Counting the levels of the Cornell potential for bottomonium

In the continuum in three dimensions, H = −0.2∇² + V(r), in GeV and GeV⁻¹, for two quarks of mass 5, with V(r) = −0.6/r + 0.15r. For E = 1, 0.8 and 0.5, limit the number N(ℓ) of levels below E with angular momentum ℓ, and the total Σ(2ℓ + 1)N(ℓ).

Limits and their constants are rounded outwards to the digits shown (lower ones down, upper ones up), before being turned into whole counts. The tables' limits and the percentages come from the printed numbers.

In t = ln r, N(ℓ) counts the levels of −d²/dt² − q below −λ², where λ = ℓ + ½ and q = r²(E − V)/0.2. At E = 1, q = 3r + 5r² − 0.75r³, which peaks at r ≈ 4.7 and vanishes at 7.22. As q ≤ 46.69 ≤ 7.5², only ℓ ≤ 6 can count (Hardy). Each nodal interval needs its own share of ∫q₊^p dt, where q₊ = max(q, 0) (Bargmann for p = 1, otherwise Glaser–Martin–Grosse–Thirring):
∫q₊ dt ≈ 57.889, times 1/2, gives N ≤ 28.95/λ
∫q₊² dt ≈ 1775.5, times 3/16, gives N ≤ 333.0/λ³
∫q₊⁴ dt ≈ 2646400, times 945/8192, gives N ≤ 305300/λ⁷
∫√q₊ dt ≈ 14.036, times 2/π, gives N ≤ 8.94, as V is monotonic (Calogero–Cohn)
Solvable wells in t, with y ∝ r^b, give both limits. Morse's c + A(2y − y²) has ⌈(√A − √(λ² − c))/|b| − ½⌉ levels. A negative count means none. Interval arithmetic proves:
(a) Aimed at ℓ = 4, y = (r/4.5)^(3/2) allows q ≥ −23.2 + 69(2y − y²), so N ≥ ⌈5.037 − 2√(λ² + 23.2)/3⌉.
(b) Aimed at ℓ = 0, y = (r/4.9)² allows q ≥ 46(2y − y²), so N ≥ ⌈2.891 − λ/2⌉.
(c) Aimed at ℓ = 0, y = (r/4.7)^(3/2) allows q ≤ 0.06 + 48(2y − y²), so N ≤ ⌈4.119 − 2√(λ² − 0.06)/3⌉.
The table has the three integral limits that depend on λ, which are to be rounded down, and the lettered ones, which are to be rounded up. Then come the range that all the limits prove, Calogero and Cohn's included, and the true N from a validated node count.
ℓ | p=1 | p=2 | p=4 | (a) | (b) | (c) | proved | N
0 | 57.9 | 2670 | 39100000 | 1.80 | 2.64 | 3.83 | 3–4 | 4
1 | 19.3 | 98.7 | 17900 | 1.67 | 2.14 | 3.14 | 3–4 | 3
2 | 11.6 | 21.4 | 501 | 1.41 | 1.64 | 2.47 | 2–3 | 3
3 | 8.28 | 7.77 | 47.5 | 1.06 | 1.14 | 1.80 | 2 | 2
4 | 6.44 | 3.66 | 8.18 | 0.64 | 0.64 | 1.13 | 1–2 | 1
5 | 5.27 | 2.01 | 2.01 | 0.16 | 0.14 | 0.46 | 1 | 1
6 | 4.46 | 1.22 | 0.63 | −0.36 | −0.36 | −0.21 | 0 | 0
The total, 62, is bracketed by 3 + 9 + 10 + 14 + 9 + 11 = 56 and 4 + 12 + 15 + 14 + 18 + 11 = 74. For ℓ ≤ 6, Bargmann alone allows 386, and all the integrals 170. Numerically, as λ rises from ½, N drops at λ ≈ 1.201, 2.750, 4.372 and 6.012. These have Σλ ≈ 14.335 and Σλ³ ≈ 323.40, which are 50% and 97% of their Lieb–Thirring limits, 28.95 and 333.0.

At E = 0.8, q = 3r + 4r² − 0.75r³, which peaks at r ≈ 3.9 and vanishes at 6.00. As q ≤ 28.06 ≤ 5.5², only ℓ ≤ 4 can count. The integrals are about 36.000001, 658.80, 353310 and 11.346, so N ≤ 18.01/λ, 123.6/λ³, 40760/λ⁷ and 7.23.
(a) Aimed at ℓ = 3, y = (r/3.7)^(3/2) allows q ≥ −10.57 + 38(2y − y²), so N ≥ ⌈3.609 − 2√(λ² + 10.57)/3⌉.
(b) Aimed at ℓ = 0, y = (r/3.9)² allows q ≥ 28(2y − y²), so N ≥ ⌈2.145 − λ/2⌉.
(c) Aimed at ℓ = 0, y = (r/3.9)^(3/2) allows q ≤ 0.12 + 28(2y − y²), so N ≤ ⌈3.028 − 2√(λ² − 0.12)/3⌉.
ℓ | p=1 | p=2 | p=4 | (a) | (b) | (c) | proved | N
0 | 36.1 | 989 | 5220000 | 1.41 | 1.89 | 2.79 | 2–3 | 3
1 | 12.1 | 36.7 | 2390 | 1.22 | 1.39 | 2.06 | 2–3 | 2
2 | 7.21 | 7.92 | 66.8 | 0.87 | 0.89 | 1.38 | 1–2 | 2
3 | 5.15 | 2.89 | 6.34 | 0.42 | 0.39 | 0.71 | 1 | 1
4 | 4.01 | 1.36 | 1.10 | −0.10 | −0.11 | 0.04 | 0–1 | 0
The total, 26, is bracketed by 2 + 6 + 5 + 7 = 20 and 3 + 9 + 10 + 7 + 9 = 38.

At E = 0.5, q = 3r + 2.5r² − 0.75r³, which peaks at r ≈ 2.7 and vanishes at 4.27. As q ≤ 11.57 ≤ 3.5², only ℓ ≤ 2 can count. The integrals are about 16.138, 120.38, 10893 and 7.9600, so N ≤ 8.069/λ, 22.58/λ³, 1257/λ⁷ and 5.07.
(a) Aimed at ℓ = 2, y = (r/2.6)^(3/2) allows q ≥ −2.61 + 14(2y − y²), so N ≥ ⌈1.994 − 2√(λ² + 2.61)/3⌉.
(b) Aimed at ℓ = 0, y = (r/2.3)^(3/2) allows q ≥ −0.04 + 9.7(2y − y²), so N ≥ ⌈1.576 − 2√(λ² + 0.04)/3⌉.
(c) Aimed at ℓ = 0, y = (r/2.7)^(3/2) allows q ≤ 0.24 + 12(2y − y²), so N ≤ ⌈1.810 − 2√(λ² − 0.24)/3⌉.
ℓ | p=1 | p=2 | p=4 | (a) | (b) | (c) | proved | N
0 | 16.2 | 181 | 161000 | 0.86 | 1.21 | 1.75 | 2 | 2
1 | 5.38 | 6.70 | 73.6 | 0.52 | 0.56 | 0.87 | 1 | 1
2 | 3.23 | 1.45 | 2.06 | 0.009 | −0.10 | 0.18 | 1 | 1
The total is exactly 2 + 3 + 5 = 10.